Which of these steps are valid? Checking proposed lower bounds for the ⁴S° energy of Ni²³⁺

In Ni²³⁺, N = 5 electrons move around a fixed nucleus of charge Z = 28. In atomic units their nonrelativistic Hamiltonian is H = Σ h_i + Σ 1/r_ij, with h = −½∇² − Z/r and the second sum over the 10 pairs. We bound E, the lowest energy with total spin S = 3/2, orbital angular momentum L = 0 and odd parity, in the continuum and not just in a basis set. H conserves those and the z components of S and L, so we fix them all. States and levels of H always mean those of this sector. Working is shown rounded, but the final bounds have been verified in interval arithmetic from the exact integrals. Bounds on E are rounded outwards, and other bounds may be too. Some working uses unrounded values, so its last digits may not match, and a number printed as zero may only be small.

Shells and pairs
The levels of h are −Z²/2n², which is −392 for the K shell (1s) and −98 for the L shell (2s and 2p). Call everything orthogonal to them external, or X. There h ≥ −Z²/18 = −43.6. The lowest occupation of the shells is K²L³, with a one-electron energy of −(11/8)Z² = −1078. Its only ⁴S° term comes from the configuration 1s² 2p³. Call it Φ. Here are the hydrogenic pair states, with the mean number of pairs that Φ has in each.
pair | number | ⟨r₁₂⟩ | ⟨1/r₁₂⟩
1s² ¹S | 1 | 0.07812 | 17.50
1s2s ¹S | 0 | 0.2204 | 6.491
1s2s ³S | 0 | 0.2236 | 5.262
1s2p ¹P° | 3/2 | 0.1824 | 7.276
1s2p ³P° | 9/2 | 0.1922 | 6.320
2s² ¹S | 0 | 0.3023 | 4.211
2s2p ¹P° | 0 | 0.2402 | 5.359
2s2p ³P° | 0 | 0.3181 | 3.719
2p² ¹S | 0 | 0.2440 | 6.070
2p² ³P | 3 | 0.2578 | 4.594
2p² ¹D | 0 | 0.2523 | 5.184
The pairs 2s² ¹S and 2p² ¹S have the same symmetry. The element between them is 0.06742 for r₁₂.

The upper bound
Summed over the pairs, the repulsion is 17.50 + (3/2)·7.276 + (9/2)·6.320 + 3·4.594 = 70.6, so the hydrogenic state has the energy −1007.4. With Z − q in place of Z in its orbitals, it has −(11/8)(Z² − q²) + 2.523(Z − q). That is least at q = 0.917, and gives E ≤ −1008.5. Hydrogenic orbitals with the separate charges 27.6 for 1s and 25.7 for 2p give E ≤ −1009.4.

A valid lower bound to start from
Bazley's inequality says that 1/r₁₂ ≥ Π(Π r₁₂ Π)⁻¹Π for any projector Π on pair states. For each pair we may choose Π according to where the other electrons are, since that commutes with everything that acts on the pair. Take Π to project on the KK, KL or LL pair states, whichever makes the number of K electrons 2. The resulting Hamiltonian conserves the occupation of the shells. With two K electrons, each pair within the K and L shells keeps a repulsion of 1/⟨r₁₂⟩. The exception is 2s² ¹S with 2p² ¹S, whose 2 × 2 matrix has to be inverted. That gives them 3.525 and 4.367, with −0.9739 between them. All other pairs keep nothing.

Φ keeps a repulsion of 12.80 + (3/2)·5.481 + (9/2)·5.203 + 3·3.879 = 56.1, which gives an energy of −1021.9. Each other occupation that occurs in the sector has a floor under its energy.
occupation | one-electron energy ≥ | lowest term | repulsion kept | floor
K²L²X | −1023.6 | 1s² 2s 2p ³P° | 35.5 | −988.1
K²LX² | −969.1 | 1s² 2s ²S | 21.8 | −947.3
Of the remaining occupations that symmetry doesn't rule out, K²X³ has the lowest floor, −901.9.
So −1022.0 ≤ E ≤ −1009.4. Here, as exercises, are some proposals for other steps that a proof might take. We set them knowing the answers, and any of them may be wrong on purpose. An operator inequality has to hold in every state, so one test function can refute it, but only an argument can confirm it.

Proposal 1
Suppose that an outer electron feels the screening potential 2/(r + 0.027). Make its levels exactly solvable, with 2/(r + 0.027) ≥ 0.8/r − 0.0022/r².
Check: Multiplied by r²(r + 0.027), this says that 1.20r² − 0.0194r + 0.0000594 ≥ 0. That needs 0.0194 to be at most 2√(1.20·0.0000594) = 0.0169. So the step is false. At r = 0.00808 the two sides are 57.0 and 65.3.

Proposal 2
Use Temple's inequality, E ≥ μ − σ²/(β − μ), where μ and σ² are the mean and variance of H in Φ. For the second level β, take the one-electron energy of K²L²X.
Check: Here μ = −1007.4 and σ² = 480. With β = −1023.6, the formula gives −977.8. The inequality needs β to be above μ, and no higher than the true second level. The second condition holds, since the repulsion is positive. But the first fails, and the result is above our upper bound, so the step is false. A better β is available. What we have proved is that H is at least −988.1 on the sector's states orthogonal to Φ, so by the min-max principle its second level is at least that. With that β, Temple's inequality gives E ≥ −1032.3.

Proposal 3
Let each K electron screen the others like a point charge of 0.7. That is, for a pair with exactly one electron in the 1s orbital, take the mean of 1/r₁₂ to be at least 0.7 times the other electron's mean of 1/r.
Check: An L electron has ⟨1/r⟩ = Z/4. So the KL pairs of Φ would need a repulsion of at least 29.4, and have (3/2)·7.276 + (9/2)·6.320 = 39.4. So it holds in Φ. But it is false as an inequality, since an electron close to the nucleus has any large 1/r, while the potential of the 1s cloud never exceeds 28.

Proposal 4
Replace the repulsion by a simpler function, with 1/r₁₂ ≥ 6.6 − 46r₁₂².
Check: The function 1/r + 46r² is least where r³ = 1/(2·46), or r = 0.222, and there it is 3/2r = 6.77. That has to be at least 6.6, so the step is valid. Summed over the pairs of Φ, the right side has the mean 10·6.6 − 46·0.494 = 43.3, against the 56.1 that Bazley's inequality keeps.

Proposal 5
Use Onsager's inequality, Σ 1/r_ij ≥ Σ (w∗σ)(r_i) − ½∫σ(w∗σ) − Nw(0)/2 for any charge σ, with w(r) = (1 − exp(−r²/0.11²))/r.
Check: This w is at most 1/r. The argument also needs the w-energy of the electrons minus σ to be nonnegative, so the Fourier transform of w must be nonnegative. That would make w largest at 0. But w(0) = 0, and two opposite unit charges a distance 0.11 apart have the energy w(0) − w(0.11) = −5.75. So the argument is false.

Proposal 6
Let the pair state ψ = 1s2p ¹P° keep more, at the price of an attraction in every other pair state: 1/r₁₂ ≥ 6.77|ψ⟩⟨ψ| − κ(1 − |ψ⟩⟨ψ|), with κ = 60.
Check: This gives up 7.276 − 6.77 = 0.506 in ψ. Test it on f = [1 + c(r₁₂ − ⟨r₁₂⟩)]ψ, which keeps the electrons further apart and has ⟨ψ|f⟩ = 1. With u = ⟨r₁₂⟩⟨1/r₁₂⟩ − 1 = 0.327, its repulsion is ⟨1/r₁₂⟩ − 2cu + c²u⟨r₁₂⟩, and its weight outside ψ is c² times the variance of r₁₂, which is 0.00739. At the worst c, 0.651, we find that ψ must give up at least 0.327²/(0.327·0.182 + 60·0.00739) = 0.213. The step passes that test, but a test is no proof. For a sufficient condition, the Schur complement shows that it is enough to give up 1/(1/Δ + κ/σ²), where Δ = ⟨1/r₁₂⟩ − 1/⟨r₁₂⟩ = 1.80 and σ² = 34.7 is the variance of 1/r₁₂. That comes to 0.437, so the step is valid.